Is the CCSD density matrix that of any state? 1,4-dioxin (C₄H₄O₂) with C–H at 2.2 Å, (12e, 12o)

The model geometry is planar D2h, with these bond lengths in Å: C1–C2, C3–C4 1.32; C1–O2, C2–O1, C3–O1, C4–O2 1.39; C1–H1, C2–H2, C3–H3, C4–H4 1.08. Angles: C3–O1–C2 112°, H2–C2–O1 112°. From there C1–H1, C2–H2, C3–H3 and C4–H4 are set to 2.2 Å, the pieces moving rigidly. H is the Coulomb Hamiltonian of 12 electrons in the 12 natural orbitals of a ¹Ag CASSCF/6-31G solution, with 16 inner orbitals (5 ag, 1 b₂g, 2 b₃g, 4 b₁u, 3 b₂u, 1 b₃u) kept full. This finite model is defined by its integrals in double precision, and its lower bounds say nothing about the continuum.

Orbitals (D2h labels; main atomic weights):
1 (b₁g): π(C–C); C 2p 100%
2 (b₃u): mixed π; C 2p 91%
3 (ag): σ(C–H); C 2p 42%, H 1s 40%
4 (b₂u): σ(C–H); C 2p 51%, H 1s 41%
5 (b₁u): σ(C–H); H 1s 47%, C 2p 32%
6 (b₃g): σ(C–H); H 1s 61%, C 2p 27%
7 (ag): σ*(C–H); H 1s 59%, C 2p 26%
8 (b₂u): σ*(C–H); H 1s 58%, C 2p 36%
9 (b₁u): σ*(C–H); H 1s 53%, C 2p 26%
10 (b₃g): σ*(C–H); C 2p 40%, H 1s 38%
11 (au): π*(C–C); C 2p 100%
12 (b₂g): π*(C–C, C–O); C 2p 89%, O 2p 10%

The determinant Φ with occupations |222222000000⟩ lies at −302.4380 hartree. E is H's lowest singlet eigenvalue, in millihartree (mEh) from there, and −E will be called the correlation energy. Which positivity conditions do the CCSD moments break, and does that take the CCSD energy below E?

Energy bounds are rounded outwards (lower ones down, upper ones up), and the Hartree–Fock, MP2, CCSD and CCSD(T) energies towards E. The bounds' gaps, and the percentages that follow, come from the printed numbers.

⟨H⟩ is linear in the one- and two-electron density matrices (the moments), so its minimum under conditions that every state obeys is a lower bound, here certified in interval arithmetic. The minimizing moments are called the optimum. With annihilators a, occupations n = a†a and their total N, ⟨B†B⟩ ≥ 0 for any linear combination B of monomials aa (D), a†a† (Q) or a†a (G). For aaa (T1) or a†aa (T2), the three-electron terms cancel in ⟨B†B + BB†⟩ ≥ 0. The moments are spin-invariant, and obey the sum rules ⟨X(N − 12)⟩ = ⟨XS_z⟩ = 0 for X = 1 or a†a.

Full CI (28,704 ¹Ag functions) gives a state Ψ with the leading weights |222222000000⟩ 0.421, |222211110000⟩ 0.036, |222121101000⟩ 0.026, |221221011000⟩ 0.025, |221212101000⟩ 0.020, |222112011000⟩ 0.020. Ψ proves E ≤ −415.40 and is numerically exact, so a lower bound's gap to that is its own slack. MP2, CCSD (iterated from the CISD amplitudes) and CCSD(T) are floating-point values for the same H, on the restricted Hartree–Fock solution that Φ relaxes to. Its HOMO–LUMO gap is 0.35 hartree. In mEh from Φ, it lies at −1.93, MP2 at −226.45, CCSD at −414.93 and CCSD(T) at −417.52.

The CCSD moments are symmetrized matrix elements between its left (Λ) and right states. They obey the sum rules and give its energy, but since the two states differ, squares need not be positive. Like the optima, they are uncertified. In this selection, n with no arrow counts both spins, and S is an orbital's spin.
rounded mean of | Ψ | CCSD | DQG+T1+T2 | DQG
n₁ | 1.883 | 1.870 | 1.880 | 1.866
n₂ | 1.876 | 1.860 | 1.871 | 1.762
n₃ | 1.701 | 1.696 | 1.702 | 1.714
n₄ | 1.697 | 1.690 | 1.697 | 1.704
n₅ | 1.659 | 1.637 | 1.657 | 1.663
n₆ | 1.604 | 1.577 | 1.595 | 1.540
n₇ | 0.376 | 0.403 | 0.383 | 0.466
n₈ | 0.363 | 0.384 | 0.368 | 0.393
n₉ | 0.333 | 0.338 | 0.336 | 0.359
n₁₀ | 0.269 | 0.275 | 0.265 | 0.255
n₁₁ | 0.134 | 0.151 | 0.140 | 0.163
n₁₂ | 0.106 | 0.118 | 0.108 | 0.115
a†₇↑a†₇↓a₆↓a₆↑ | −0.125 | −0.153 | −0.129 | −0.189
a†₈↑a†₈↓a₆↓a₆↑ | −0.120 | −0.135 | −0.122 | −0.156
a†₁₁↑a†₁₁↓a₁↓a₁↑ | −0.114 | −0.115 | −0.115 | −0.127
S₇·S₈ | −0.058 | −0.079 | −0.059 | −0.048
S₅·S₆ | −0.057 | −0.078 | −0.058 | −0.036

An eigenvalue is the least value of a condition's mean square over B with coefficients of norm 1. For the CCSD moments:
condition | eigenvalue | its operator B
D | −0.013 | 0.58 a₉↓a₉↑ − 0.48 a₇↓a₇↑ − 0.45 a₈↓a₈↑ + 0.44 a₁₀↓a₁₀↑ − 0.12 a₆↓a₆↑ + …
Q | −0.013 | 0.55 a†₄↑a†₄↓ + 0.52 a†₃↑a†₃↓ − 0.45 a†₆↑a†₆↓ − 0.43 a†₅↑a†₅↓ + 0.11 a†₉↑a†₉↓ + …
G | −0.011 | 0.36 a†₆↑a₁₀↑ + 0.36 a†₆↓a₁₀↓ − 0.36 a†₃↑a₇↑ − 0.36 a†₃↓a₇↓ + 0.35 a†₄↑a₈↑ + …
T1 | −0.0029 | 0.38 a₁₀↑a₆↓a₆↑ + 0.36 a₁₀↑a₅↓a₅↑ − 0.34 a₁₀↑a₄↓a₄↑ − 0.33 a₉↑a₆↑a₅↓ − 0.33 a₁₀↑a₃↓a₃↑ + …
T2 | −0.089 | 0.30 n₇↓a₆↑ + 0.28 n₈↓a₆↑ + 0.28 n₇↑a₆↑ + 0.27 n₈↑a₆↑ + 0.23 n₉↑a₆↑ + …

CCSD violates D, for example on orbitals 1 [π(C–C)], 2 [mixed π] and 12 [π*(C–C, C–O)]. Take B₁ = a₁↓a₁↑, B₂ = a₂↓a₂↑ and B₃ = a₁₂↓a₁₂↑.
rounded mean of | Ψ | CCSD
B₁†B₁ = n₁↑n₁↓ | 0.9066 | 0.8922
B₂†B₂ = n₂↑n₂↓ | 0.9015 | 0.8842
B₃†B₃ = n₁₂↑n₁₂↓ | 0.0197 | 0.0182
B₁†B₂ = a†₁↑a†₁↓a₂↓a₂↑ | 0.0209 | 0.0228
B₁†B₃ = a†₁↑a†₁↓a₁₂↓a₁₂↑ | −0.0834 | −0.0862
B₂†B₃ = a†₂↑a†₂↓a₁₂↓a₁₂↑ | −0.0993 | −0.1002
For B = B₁ + B₂ + 9B₃, the last column gives ⟨B†B⟩ = 0.8922 + 0.8842 + 81×0.0182 + 2×0.0228 − 18×0.0862 − 18×0.1002 = −0.0590, against 0.1570 in Ψ.

CCSD violates Q, for example on orbitals 4, 5 [σ(C–H)] and 9 [σ*(C–H)]. Take B₁ = a†₉↑a†₉↓, B₂ = a†₅↑a†₅↓ and B₃ = a†₄↑a†₄↓.
rounded mean of | Ψ | CCSD
B₁†B₁ = (1−n₉↑)(1−n₉↓) = 1 − n₉↑ − n₉↓ + n₉↑n₉↓ | 0.7277 | 0.7009
B₂†B₂ = (1−n₅↑)(1−n₅↓) = 1 − n₅↑ − n₅↓ + n₅↑n₅↓ | 0.0630 | 0.0445
B₃†B₃ = (1−n₄↑)(1−n₄↓) = 1 − n₄↑ − n₄↓ + n₄↑n₄↓ | 0.0511 | 0.0332
B₁†B₂ = a₉↓a₉↑a†₅↑a†₅↓ = a†₅↑a†₅↓a₉↓a₉↑ | −0.0774 | −0.0555
B₁†B₃ = a₉↓a₉↑a†₄↑a†₄↓ = a†₄↑a†₄↓a₉↓a₉↑ | −0.0935 | −0.1207
B₂†B₃ = a₅↓a₅↑a†₄↑a†₄↓ = a†₄↑a†₄↓a₅↓a₅↑ | 0.0303 | 0.0338
For B = B₁ − 4B₂ + 7B₃, the last column gives ⟨B†B⟩ = 0.7009 + 16×0.0445 + 49×0.0332 + 8×0.0555 − 14×0.1207 − 56×0.0338 = −0.0989, against 1.8530 in Ψ.

CCSD violates G, for example on orbitals 1 [π(C–C)], 2 [mixed π], 4 [σ(C–H)], 9, 10 [σ*(C–H)] and 11 [π*(C–C)]. Take B₁ = a†₁₀↓a₁↓, B₂ = a†₉↓a₂↓ and B₃ = a†₄↑a₁₁↑.
rounded mean of | Ψ | CCSD
B₁†B₁ = n₁↓(1−n₁₀↓) = n₁↓ − n₁↓n₁₀↓ | 0.8168 | 0.8002
B₂†B₂ = n₂↓(1−n₉↓) = n₂↓ − n₂↓n₉↓ | 0.7839 | 0.7648
B₃†B₃ = (1−n₄↑)n₁₁↑ = n₁₁↑ − n₄↑n₁₁↑ | 0.0122 | 0.0037
B₁†B₂ = a†₁↓a₁₀↓a†₉↓a₂↓ = −a†₁↓a†₉↓a₁₀↓a₂↓ | −0.0020 | −0.0032
B₁†B₃ = a†₁↓a₁₀↓a†₄↑a₁₁↑ = a†₁↓a†₄↑a₁₁↑a₁₀↓ | −0.0314 | −0.0379
B₂†B₃ = a†₂↓a₉↓a†₄↑a₁₁↑ = a†₂↓a†₄↑a₁₁↑a₉↓ | 0.0345 | 0.0454
For B = B₁ − B₂ + 16B₃, the last column gives ⟨B†B⟩ = 0.8002 + 0.7648 + 256×0.0037 + 2×0.0032 − 32×0.0379 − 32×0.0454 = −0.1470, against 2.6191 in Ψ.

The lower bounds L are:
conditions | L | gap over −E | seconds
DQ | −4791.29 | 1053% | 0.3
DQG | −450.12 | 8.4% | 0.4
DQG+T1 | −430.96 | 3.7% | 1.3
DQG+T1+T2 | −417.88 | 0.60% | 11
Each comes with an identity ⟨H⟩ − L = a sum of squares, which holds for any moments that obey the sum rules. Split by condition, the certificates found give, in mEh:
certificate | moments | D | Q | G | T1 | T2 | rounding | ⟨H⟩ − L
DQ | Ψ | 2168.95 | 2206.94 | – | – | – | 0.00 | 4375.89
DQ | CCSD | 2170.63 | 2205.73 | – | – | – | 0.00 | 4376.36
DQG | Ψ | 7.89 | 2.09 | 24.74 | – | – | 0.00 | 34.72
DQG | CCSD | 8.42 | 1.82 | 24.95 | – | – | 0.00 | 35.19
DQG+T1 | Ψ | 1.48 | 0.31 | 6.18 | 7.57 | – | 0.02 | 15.56
DQG+T1 | CCSD | −0.62 | −0.54 | 7.48 | 9.70 | – | 0.01 | 16.03
DQG+T1+T2 | Ψ | 0.05 | 0.13 | 0.81 | 0.10 | 1.37 | 0.02 | 2.48
DQG+T1+T2 | CCSD | −0.31 | −0.36 | 1.45 | 0.34 | 1.81 | 0.02 | 2.95

CCSD is at least 0.47 mEh above E (about 0.11% of −E), although no state has its moments. CCSD(T) lies within the last pair of printed bounds, which do not say on which side of E it is. MP2 is at least 188.95 mEh above E (about 45% of −E).